Which solvable potential comes closest to a Song–Lin-type potential for strangeonium?

In the continuum in three dimensions, H = −2∇² + V(r), in GeV and GeV⁻¹, for two quarks of mass 0.5, with V(r) = −0.6/√r + 0.5√r. With n radial nodes, bound the levels (n = 0, ℓ = 0), (n = 1, ℓ = 0), (n = 1, ℓ = 1) and (n = 2, ℓ = 0) by pointwise comparison with solvable potentials. Errors, in brackets, are relative to the kinetic energy.

Bounds are rounded outwards (lower ones down, upper ones up). Errors and the gap come from the printed numbers.

Let U be V plus the centrifugal term. If U − W ≥ c everywhere, min–max puts each level above c plus W's level, and U − W ≤ c puts it below. Each c is proved in interval arithmetic, for rounded parameters. Only some of the forms tried are listed. On each side the last is the best, leaving aside any that barely improves on a simpler one. Errors are measured from the middle of the node count's interval.

For n = 0, ℓ = 0, U = −0.6/√r + 0.5√r, and a validated node count gives 0.8655 < E < 0.8656, with a kinetic energy near 0.315.
- The Coulomb form, W = 2[s(s − 1)/r² − b/r], has the level 2[−b²/(2n + 2s)²]. With s = 1 and b = 0.773: W = −1.546/r and U − W ≥ 1.0287, tightest at r ≈ 2.6. Adding 2[−(0.773/2)²] ≈ −0.2988 gives E ≥ 0.729 (43%).
- The Pöschl–Teller form, W = 2[α²s(s − 1)/sinh²(αr) − α²b(b + 1) sech²(αr)], has the level 2[−α²(b − s − 2n)²] if b > s + 2n. With α = 0.27, s = 0.87 and b = 2.23: W = −0.01648998/sinh²(0.27r) − 1.05018282 sech²(0.27r) and U − W ≥ 1.0965, tightest at r ≈ 1.1 and 4.4. Adding 2[−(0.27·1.36)²] ≈ −0.2697 gives E ≥ 0.826 (13%).
- From below, the search found no gain from moving s away from 1 in the Coulomb form.
- The oscillator form, W = 2[s(s − 1)/r² + b²r²], has the level 2[b(4n + 2s + 1)]. With s = 1 and b = 0.106: W = 0.022472r² and U − W ≤ 0.3425, tightest at r ≈ 3.8. Adding 2[0.106·3] ≈ 0.6360 gives E ≤ 0.979 (36%).
- The trigonometric Rosen–Morse form, W = 2[s(s − 1)α²/sin²(αr) − bα cot(αr)], has the level 2[−b²/(2n + 2s)² + α²(n + s)²] inside a wall at π/α. With α = 0.29, s = 1.27 and b = 0.841: W = 0.05767578/sin²(0.29r) − 0.48778 cot(0.29r) and U − W ≤ 0.8505, tightest at r ≈ 1.3 and 5.0. Adding 2[0.3683² − (0.841/2.54)²] ≈ 0.0520 gives E ≤ 0.903 (12%).
- From above, the search found no gain from moving s away from 1 in the oscillator form.
The gap is 24%. This is how far the two best curves lie from U:
r | 0.83 | 1.8 | 3.3 | 5.2 | 7.5
probability inside r | 2% | 15% | 51% | 85% | 98%
Pöschl–Teller, below | 0.0225 | 0.0282 | 0.0155 | 0.0105 | 0.1256
trigonometric Rosen–Morse, above | 0.0813 | 0.0109 | 0.0151 | 0.0007 | 0.1222

For n = 1, ℓ = 0, U = −0.6/√r + 0.5√r, and a validated node count gives 1.4295 < E < 1.4296, with a kinetic energy near 0.389.
- Coulomb, with s = 1 and b = 1.66: W = −3.32/r and U − W ≥ 1.5132, tightest at r ≈ 4.8. Adding 2[−(1.66/4)²] ≈ −0.3445 gives E ≥ 1.168 (67%).
- Pöschl–Teller, with α = 0.16, s = 0.83 and b = 4.85: W = −0.00722432/sinh²(0.16r) − 1.452672 sech²(0.16r) and U − W ≥ 1.5908, tightest at r ≈ 1.1 and 8.3. Adding 2[−(0.16·2.02)²] ≈ −0.2089 gives E ≥ 1.381 (12%).
- Oscillator, with s = 1 and b = 0.0574: W = 0.00658952r² and U − W ≤ 0.7807, tightest at r ≈ 7.8. Adding 2[0.0574·7] ≈ 0.8036 gives E ≤ 1.585 (40%).
- Trigonometric Rosen–Morse, with α = 0.18, s = 1.52 and b = 1.4: W = 0.05121792/sin²(0.18r) − 0.504 cot(0.18r) and U − W ≤ 1.2247, tightest at r ≈ 1.6 and 9.2. Adding 2[0.4536² − (1.4/5.04)²] ≈ 0.2572 gives E ≤ 1.482 (13%).

For n = 1, ℓ = 1, U = −0.6/√r + 0.5√r + 4/r², and a validated node count gives 1.6655 < E < 1.6656, with a kinetic energy near 0.421.
- Coulomb, with s = 2 and b = 2.62: W = 4/r² − 5.24/r and U − W ≥ 1.8443, tightest at r ≈ 6.8. Adding 2[−(2.62/6)²] ≈ −0.3814 gives E ≥ 1.462 (48%).
- Pöschl–Teller, with α = 0.1, s = 1.7 and b = 7.95: W = 0.0238/sinh²(0.1r) − 1.42305 sech²(0.1r) and U − W ≥ 2.0082, tightest at r ≈ 2.9 and 11. Adding 2[−(0.1·4.25)²] ≈ −0.3613 gives E ≥ 1.646 (4.6%).
- Oscillator, with s = 2 and b = 0.0487: W = 4/r² + 0.00474338r² and U − W ≤ 0.9184, tightest at r ≈ 9.6. Adding 2[0.0487·9] ≈ 0.8766 gives E ≤ 1.795 (31%).
- Trigonometric Rosen–Morse, with α = 0.13, s = 2.65 and b = 2.38: W = 0.1477905/sin²(0.13r) − 0.6188 cot(0.13r) and U − W ≤ 1.4476, tightest at r ≈ 2.9 and 11. Adding 2[0.4745² − (2.38/7.3)²] ≈ 0.2377 gives E ≤ 1.686 (4.9%).

For n = 2, ℓ = 0, U = −0.6/√r + 0.5√r, and a validated node count gives 1.7992 < E < 1.7993, with a kinetic energy near 0.446.
- Pöschl–Teller, with α = 0.12, s = 0.83 and b = 7.34: W = −0.00406368/sinh²(0.12r) − 1.76300928 sech²(0.12r) and U − W ≥ 1.9143, tightest at r ≈ 1.1 and 12. Adding 2[−(0.12·2.51)²] ≈ −0.1814 gives E ≥ 1.732 (15%).
- Oscillator, with s = 1 and b = 0.0422: W = 0.00356168r² and U − W ≤ 1.0477, tightest at r ≈ 11. Adding 2[0.0422·11] ≈ 0.9284 gives E ≤ 1.977 (40%).
- Trigonometric Rosen–Morse, with α = 0.13, s = 1.81 and b = 2.03: W = 0.04955418/sin²(0.13r) − 0.5278 cot(0.13r) and U − W ≤ 1.5243, tightest at r ≈ 1.9 and 14. Adding 2[0.4953² − (2.03/7.62)²] ≈ 0.348702 gives E ≤ 1.874 (17%).

By these comparisons, the step from (n = 1, ℓ = 1) up to (n = 2, ℓ = 0) is between 0.04 and 0.23, which proves their order.